Casimir bounds for Fe₁₄ as a triakis octahedron

Sites 1, 3, 5, 7, 9, 11, 13, 14 are Fe²⁺ (s = 2); sites 2, 4, 6, 8, 10, 12 are Fe³⁺ (s = 5/2). H = Σ J Sᵢ·Sⱼ over 36 bonds (model values, cm⁻¹):
J = 20 on the path 1–2–…–13, 1–4, 1–12, 2–7, 2–14, 3–6, 4–13, 5–10, 6–9, 8–11, 8–14, 10–13, 12–14
J = 10 on 2–4, 2–6, 2–8, 2–12, 4–6, 4–10, 4–12, 6–8, 6–10, 8–10, 8–12, 10–12
Bound E₀, the lowest of its 1.8×10¹⁰ energies, by splitting H into solvable pieces.

Bounds, including those in the coupled state's steps, are rounded outwards (lower ones down, upper ones up). Gaps, the slack and its shares come from the printed numbers.

If H is a sum of pieces, E₀ is at least the sum of their lowest eigenvalues. S(A) sums the spins on the sites A, so S(A)² = Σ s(s+1) + 2Σ Sᵢ·Sⱼ. Two such spins of sizes a and b, coupled to c (written a ⊗ b → c), have S(A)·S(B) = [c(c+1) − a(a+1) − b(b+1)]/2. Images are under the 48 symmetries generated by (3 14)(4 12)(5 11)(6 8), (2 4)(5 7)(8 10)(13 14) and (1 3 7 14)(4 6 8 12)(5 9 11 13).

Minimizing each bond, E₀ ≥ −24×20×2×(5/2 + 1) − 12×10×(5/2)×(5/2 + 1) = −4410. That would need S₂·S(1,3,4,6,7,8,12,14) = −4×7 − 4×8.75 = −63, below its minimum −47.5.

A star is a site with some of its neighbours. A linear program shares the couplings among stars:
  5 S₂·S(1,3,4,7,14) ≥ −5×(5/2)×(21/2 + 1) = −143.75 [24 images]
Pairs in several pieces get their full J: 4×5 = 20 on 1–2; 2×5 = 10 on 2–4 (and pairs equivalent by symmetry). So E₀ ≥ −24×143.75 = −3450. No weights do better: ⟨Sᵢ·Sⱼ⟩ = −5.625 on 1–2; −6.25 on 2–4 (and images) obeys all such inequalities at this energy. But it makes S(1,2,4,12)² = 32.25 + 2×(−3×5.625 − 3×6.25) = −39, below its minimum 0.75.

Adding triangles and tetrahedra:
  15 S₂·S(1,3,7,14) ≥ −15×(5/2)×(8 + 1) = −337.5 [6 images]
  2.5 S(1,2,4,12)² ≥ 2.5×(1/2)×(3/2) = 1.875 [8 images]
Pairs in several pieces get their full J: 15 + 5 = 20 on 1–2; 2×5 = 10 on 2–4 (and pairs equivalent by symmetry). Subtract the squares' s(s+1) terms, 60×8.75 + 20×6 = 645. So E₀ ≥ −6×337.5 + 8×1.875 − 645 = −2655. Bicliques such as S(2,4)·S(1,3,6,12) gain nothing.

S(A)², S(B)² and S(A)·S(B) commute, so mixed pieces are solvable too, bonded or not:
  20 S₁·S(2,4,12) + 2.5 S(2,4,12)² is least at 2 ⊗ 15/2 → 11/2: 20×(−17) + 2.5×63.75 = −180.625 [8 images]
Pairs in several pieces get their full J: 2×5 = 10 on 2–4 (and pairs equivalent by symmetry). Subtract the squares' s(s+1) terms, 60×8.75 = 525. So E₀ ≥ −8×180.625 − 525 = −1970.

Any state's mean energy bounds E₀ from above. A collinear state with 2, 4, 6, 8, 10, 12 down frustrates 2–4, 2–6, 2–8, 2–12, 4–6, 4–10, 4–12, 6–8, 6–10, 8–10, 8–12, 10–12 and gives −24×100 + 12×62.5 = −1650. In a coupled state Sᵢ acts as gᵢS(A) (projection theorem), with g = 1 at first. Joining A to B adds the energy K times the product S(A)·S(B), where K = Σ J gᵢgⱼ over the bonds between them:
  Align S(1,3) to 4: g = 1/2.
  Align S(4,10,12) to 15/2: g = 1/3, inner bonds 3×10×6.25 = 187.5.
  Align S(7,9,11,14) to 8: g = 1/4.
  S(7,9,11,14) with S₈, 8 ⊗ 5/2 → 11/2: product (35.75 − 72 − 8.75)/2 = −22.5, K = 4×20×(1/4) = 20, energy −450; g scales by (72 − 22.5)/35.75 = 18/13 and −5/13.
  S(1,3) with S(7,8,9,11,14), 4 ⊗ 11/2 → 19/2: product (99.75 − 20 − 35.75)/2 = 22, K = 0, energy 0; g scales by (20 + 22)/99.75 = 8/19 and 11/19.
  S(1,3,7,8,9,11,14) with S₂, 19/2 ⊗ 5/2 → 7: product (56 − 99.75 − 8.75)/2 = −26.25, K = 2×20×(4/19) + 2×20×(99/494) + 10×(−55/247) = 270/19, energy −14175/38; g scales by (99.75 − 26.25)/56 = 21/16 and −5/16.
  S(4,10,12) with S₁₃, 15/2 ⊗ 2 → 11/2: product (35.75 − 63.75 − 6)/2 = −17, K = 3×20×(1/3) = 20, energy −340; g scales by (63.75 − 17)/35.75 = 17/13 and −4/13.
  S(1,2,3,7,8,9,11,14) with S₅, 7 ⊗ 2 → 9: product (90 − 56 − 6)/2 = 14, K = 0, energy 0; g scales by (56 + 14)/90 = 7/9 and 2/9.
  S(4,10,12,13) with S₆, 11/2 ⊗ 5/2 → 8: product (72 − 35.75 − 8.75)/2 = 13.75, K = 2×10×(17/39) = 340/39, energy 4675/39; g scales by (35.75 + 13.75)/72 = 11/16 and 5/16.
  S(1,2,3,5,7,8,9,11,14) with S(4,6,10,12,13), 9 ⊗ 8 → 1: product (2 − 90 − 72)/2 = −80, K > 12.433, energy < −994.6.
So E₀ ≤ 187.5 − 450 − 14175/38 − 340 + 4675/39 − 994.6 < −1850.2, with S = 1.

method | certified E₀ | relative gap to −1943.8
36 bonds | ≥ −4410.0 | 127%
+ 1514 stars | ≥ −3450.0 | 77%
+ 40 triangles and tetrahedra | ≥ −2655.0 | 37%
+ 150 bicliques | ≥ −2655.0 | 37%
8 pieces as above | ≥ −1970.0 | 1.3%
best mixed pieces found on pairs, ≤ 6 connected sites, stars or bicliques (0.1 s) | ≥ −1968.8 | 1.3%
SDP, ⟨O†O⟩ ≥ 0 for O linear in the spins (7 moments, <0.1 s) | ≥ −2428.0 | 25%
SDP, O quadratic (145 moments, 0.2 s) | ≥ −1954.8 | 0.57%
collinear | ≤ −1650.0 | 15%
coupled | ≤ −1850.2 | 4.8%
matrix-product state (80 multiplets kept, S = 1, 6 s) | ≤ −1943.8 | 0

Uncertified ⟨Sᵢ·Sⱼ⟩, averaged over images, in the matrix-product state (coupled state in brackets): −5.41 (−5.33) on 1–2, 5.43 (5.91) on 2–4. The last split's slack, −1943.8 + 1970 = 26.2, divides among its pieces by how far their means in that state (from unrounded correlations) exceed their minima:
piece | mean | minimum | share with images
20 S₁·S(2,4,12) + 2.5 S(2,4,12)² | −177.36 | −180.625 | 100%